Two-electron density-matrix bounds for furazan (C₂H₂N₂O), (12e, 12o)

The model geometry is planar C2v, with these bond lengths in Å: C1–C2 1.42; C1–N2, C2–N1 1.30; each N–O 1.33; C1–H1, C2–H2 1.07. Angles: N2–C1–C2 108°, H1–C1–C2 130°. H is the Coulomb Hamiltonian of 12 electrons in the 12 natural orbitals of a ¹A₁ CASSCF/cc-pVDZ solution, with 12 inner orbitals (7 a₁, 1 b₁, 4 b₂) kept full. This finite model is defined by its integrals in double precision, and its lower bounds say nothing about the continuum.

Orbitals (C2v labels; main atomic weights):
1 (b₂): σ(C–N, C–H); C 2s 32%, H 1s 28%, C 2p 19%
2 (a₁): σ(C–H); H 1s 38%, C 2p 30%, C 2s 22%
3 (a₁): σ(C–N); C 2p 47%, N 2p 43%
4 (b₂): σ(C–N, C–H); C 2p 41%, N 2p 37%
5 (b₁): π(C–C, C–N); C 2p 71%, N 2p 28%
6 (a₂): π(C–N); N 2p 71%, C 2p 28%
7 (b₁): π*(C–N, N–O); N 2p 60%, C 2p 29%
8 (a₂): π*(C–C, C–N); C 2p 71%, N 2p 28%
9 (a₁): σ*(C–N); C 2p 31%, N 2p 29%, C 2s 20%
10 (b₂): σ*(C–C, C–N, C–H); C 2s 37%, H 1s 20%, N 2p 17%
11 (a₁): σ*(C–H); H 1s 55%, C 2p 24%
12 (b₂): σ*(C–N, C–H); C 2p 48%, H 1s 35%

The determinant Φ with occupations |222222000000⟩ lies at −260.5632 hartree. E is H's lowest singlet eigenvalue, in millihartree (mEh) from there, and −E will be called the correlation energy. How closely does each positivity condition bound E, and what does it forbid?

Energy bounds are rounded outwards (lower ones down, upper ones up). The gaps and percentages that follow come from the printed numbers, and are rounded down where marked ≥.

⟨H⟩ is linear in the one- and two-electron density matrices (the moments), so its minimum under conditions that every state obeys is a lower bound, here certified in interval arithmetic. The minimizing moments are called the optimum. With annihilators a, occupations n = a†a and their total N, ⟨B†B⟩ ≥ 0 for any linear combination B of monomials aa (D), a†a† (Q) or a†a (G). For aaa (T1) or a†aa (T2), the three-electron terms cancel in ⟨B†B + BB†⟩ ≥ 0. The moments are spin-invariant, and obey the sum rules ⟨X(N − 12)⟩ = ⟨XS_z⟩ = 0 for X = 1 or a†a. So the 12 electrons form 21 singlet and 45 triplet pairs, as do the 12 holes. The 1,446 distinct moments fill blocks of these sizes.
operators | A₁ | A₂ | B₁ | B₂
D, Q, spin 0 | 26 | 16 | 16 | 20
D, Q, spin 1 | 14 | 16 | 16 | 20
G, spin 0 | 40 | 32 | 32 | 40
G, spin 1 | 40 | 32 | 32 | 40
T1, spin 1/2 | 148 | 138 | 138 | 148
T1, spin 3/2 | 52 | 58 | 58 | 52
T2, spin 1/2 | 448 | 416 | 416 | 448
T2, spin 3/2 | 200 | 196 | 196 | 200

H couples Φ by V = 137 mEh to a function with occupations |222211110000⟩ that lies Δ = 1031 above it, so those two alone reach about Δ/2 − √(V² + Δ²/4) = −18. Full CI (57,008 ¹A₁ functions) gives a state Ψ with the leading weights |222222000000⟩ 0.894, |222211110000⟩ 0.022, |222220200000⟩ 0.020, |222202020000⟩ 0.0053, |222202200000⟩ 0.0038, |222121101000⟩ 0.0032 and occupations 1.983, 1.983, 1.979, 1.978, 1.944, 1.912, 0.089, 0.056, 0.023, 0.021, 0.017, 0.016. Ψ proves E ≤ −168.967 and is numerically exact, so a lower bound's gap to that is its own slack. Among cheaper upper bounds, CISD (193 functions) gives −155.7, CISDT (1,523 functions) gives −156.4 and CISDTQ (7,174 functions) gives −168.46.

In the ladder, Pauli caps each spin orbital at one electron. An eigenvalue is the least value of a condition's mean square over B with coefficients of norm 1, and the last column has those below −10⁻⁵ of the next two conditions, at each optimum.
conditions | E ≥ | gap | gap over −E | seconds | eigenvalues
D | −11478 | 11309.033 | 6693% | 1.8 | Q −4.8, G −29
D+Pauli | −8238 | 8069.033 | 4776% | 1.9 | Q −1.0, G −9.3
DQ | −3906 | 3737.033 | 2212% | 1.6 | G −5.0, T1 −0.50
DG | −197.8 | 28.833 | 17% | 2.6 | Q −0.033, T1 −0.033
DQG | −192.9 | 23.933 | 14% | 2.3 | T1 −0.0086, T2 −0.016
DQG+T1 | −176.95 | 7.983 | 4.7% | 5.5 | T2 −0.0057
DQG+T2 | −169.695 | 0.728 | 0.43% | 43 | –
DQG+T1+T2 | −169.695 | 0.728 | 0.43% | 48 | –

D alone lets orbital 1 [σ(C–N, C–H)] hold 4.70 electrons, and Pauli closes 29% of the D gap.

The D+Pauli optimum violates Q, for example on orbitals 3 [σ(C–N)] and 4 [σ(C–N, C–H)]. For B = a†₃↑a†₄↓, B†B = (1−n₃↑)(1−n₄↓) = 1 − n₃↑ − n₄↓ + n₃↑n₄↓ has the mean 0.002 in Ψ, but −0.866 in that optimum. In all, Q closes 54% of the D+Pauli gap. Imposing this inequality alone gives E ≥ −8228, or 0.2% of the gain from Q. All of Q on these 2 orbitals gives E ≥ −7918, or 7.4% of that gain.

The DQ optimum violates G, for example on orbitals 6 [π(C–N)] and 8 [π*(C–C, C–N)]. For B = a†₆↑a₈↑, B†B = (1−n₆↑)n₈↑ = n₈↑ − n₆↑n₈↑ has the mean 0.016 in Ψ, but −2.000 in that optimum. In all, G closes 99.4% of the DQ gap. Imposing this inequality alone gives E ≥ −3893, or 0.4% of the gain from G. All of G on these 2 orbitals gives E ≥ −3892, or 0.4% of that gain.

The DG optimum violates Q, for example on orbitals 4 [σ(C–N, C–H)], 6 [π(C–N)] and 7 [π*(C–N, N–O)]. Take B₁ = a†₇↑a†₇↓, B₂ = a†₆↑a†₆↓ and B₃ = a†₄↑a†₄↓.
rounded mean of | Ψ | DG
B₁†B₁ = (1−n₇↑)(1−n₇↓) = 1 − n₇↑ − n₇↓ + n₇↑n₇↓ | 0.937 | 0.939
B₂†B₂ = (1−n₆↑)(1−n₆↓) = 1 − n₆↑ − n₆↓ + n₆↑n₆↓ | 0.026 | 0.030
B₃†B₃ = (1−n₄↑)(1−n₄↓) = 1 − n₄↑ − n₄↓ + n₄↑n₄↓ | 0.002 | 0.002
B₁†B₂ = a₇↓a₇↑a†₆↑a†₆↓ = a†₆↑a†₆↓a₇↓a₇↑ | −0.141 | −0.175
B₁†B₃ = a₇↓a₇↑a†₄↑a†₄↓ = a†₄↑a†₄↓a₇↓a₇↑ | −0.006 | −0.022
B₂†B₃ = a₆↓a₆↑a†₄↑a†₄↓ = a†₄↑a†₄↓a₆↓a₆↑ | 0.001 | −0.006
For B = B₁ + 4B₂ + 3B₃, the last column gives ⟨B†B⟩ = 0.939 + 16×0.030 + 9×0.002 − 8×0.175 − 6×0.022 − 24×0.006 = −0.239, against 0.231 in Ψ. In all, Q closes 17% of the DG gap. Imposing this 3×3 block alone gains next to nothing. All of Q on these 3 orbitals gains next to nothing.

The DQG optimum violates T1, for example on orbitals 5 [π(C–C, C–N)], 6 [π(C–N)] and 7 [π*(C–N, N–O)]. Take B₁ = a₇↑a₅↓a₅↑ and B₂ = a₇↑a₆↓a₆↑ (braces are anticommutators).
rounded mean of | Ψ | DQG
{B₁†, B₁} = n₅↑n₅↓n₇↑ + (1−n₅↑)(1−n₅↓)(1−n₇↑) = 1 − n₅↑ − n₅↓ − n₇↑ + n₅↑n₅↓ + n₅↑n₇↑ + n₅↓n₇↑ | 0.030 | 0.036
{B₂†, B₂} = n₆↑n₆↓n₇↑ + (1−n₆↑)(1−n₆↓)(1−n₇↑) | 0.011 | 0.002
{B₁†, B₂} = [n₇↑ + (1−n₇↑)]a†₅↑a†₅↓a₆↓a₆↑ = a†₅↑a†₅↓a₆↓a₆↑ | 0.013 | 0.016
In the last column the cross term's size exceeds the Cauchy–Schwarz limit √(0.036×0.002) = 0.008. For B = B₁ − 2B₂, ⟨B†B + BB†⟩ = 0.036 + 4×0.002 − 4×0.016 = −0.020, against 0.022 in Ψ. In all, T1 closes 67% of the DQG gap. Imposing this 2×2 block alone gains next to nothing. All of T1 on these 3 orbitals gains next to nothing.

The DQG optimum violates T2, for example on orbitals 5 [π(C–C, C–N)], 6 [π(C–N)] and 7 [π*(C–N, N–O)]. Take B₁ = a†₆↓a₇↑a₅↑ and B₂ = a†₅↓a₇↑a₆↑.
rounded mean of | Ψ | DQG
{B₁†, B₁} = n₅↑(1−n₆↓)n₇↑ + (1−n₅↑)n₆↓(1−n₇↑) = n₆↓ − n₅↑n₆↓ + n₅↑n₇↑ − n₆↓n₇↑ | 0.0299 | 0.0382
{B₂†, B₂} = (1−n₅↓)n₆↑n₇↑ + n₅↓(1−n₆↑)(1−n₇↑) | 0.0114 | 0.0034
{B₁†, B₂} = −[n₇↑ + (1−n₇↑)]a†₅↑a†₅↓a₆↓a₆↑ = −a†₅↑a†₅↓a₆↓a₆↑ | −0.0134 | −0.0159
In the last column the cross term's size exceeds the Cauchy–Schwarz limit √(0.0382×0.0034) = 0.0114. For B = B₁ + 2B₂, ⟨B†B + BB†⟩ = 0.0382 + 4×0.0034 − 4×0.0159 = −0.0118, against 0.0219 in Ψ. In all, T2 closes 97% of the DQG gap. Imposing this 2×2 block alone gains next to nothing. All of T2 on these 3 orbitals gains next to nothing.

T2 closes 91% of the DQG+T1 gap. Its eigenvalue −0.0057 at that optimum belongs to B = 0.42 a†₇↑a₈↑a₆↑ + 0.38 a†₇↓a₈↓a₆↑ + 0.21 a†₈↑a₇↑a₆↑ + 0.18 n₈↓a₅↑ + 0.16 n₈↑a₅↑ + …

The optima's moments, here and above, are uncertified. In this selection, n with no arrow counts both spins, and S is an orbital's spin.
rounded mean of | Ψ | DQG+T1+T2 | DQG+T1 | DQG | DQ
n₁ | 1.983 | 1.983 | 1.982 | 1.977 | 1.000
n₂ | 1.983 | 1.983 | 1.982 | 1.979 | 1.000
n₃ | 1.979 | 1.979 | 1.976 | 1.977 | 1.000
n₄ | 1.978 | 1.977 | 1.973 | 1.975 | 1.000
n₅ | 1.944 | 1.943 | 1.941 | 1.933 | 1.000
n₆ | 1.912 | 1.912 | 1.908 | 1.896 | 1.000
n₇ | 0.089 | 0.090 | 0.097 | 0.104 | 1.000
n₈ | 0.056 | 0.056 | 0.059 | 0.068 | 1.000
n₉ | 0.023 | 0.023 | 0.025 | 0.026 | 1.000
n₁₀ | 0.021 | 0.021 | 0.023 | 0.025 | 1.000
n₁₁ | 0.017 | 0.018 | 0.018 | 0.021 | 1.000
n₁₂ | 0.016 | 0.016 | 0.016 | 0.020 | 1.000
a†₇↑a†₇↓a₆↓a₆↑ | −0.141 | −0.142 | −0.147 | −0.173 | 0.000
a†₈↑a†₈↓a₅↓a₅↑ | −0.075 | −0.076 | −0.078 | −0.105 | 0.000
a†₇↑a†₇↓a₅↓a₅↑ | −0.062 | −0.062 | −0.063 | −0.056 | 0.000
S₅·S₆ | −0.015 | −0.015 | −0.013 | −0.009 | −0.441
S₅·S₇ | −0.011 | −0.012 | −0.014 | −0.018 | 1.875

So −169.695 ≤ E ≤ −168.967. CISD provably holds at least 155.7/192.9 ≥ 80.7% of the correlation energy by DQG, and 155.7/169.695 ≥ 91.7% by DQG+T1+T2.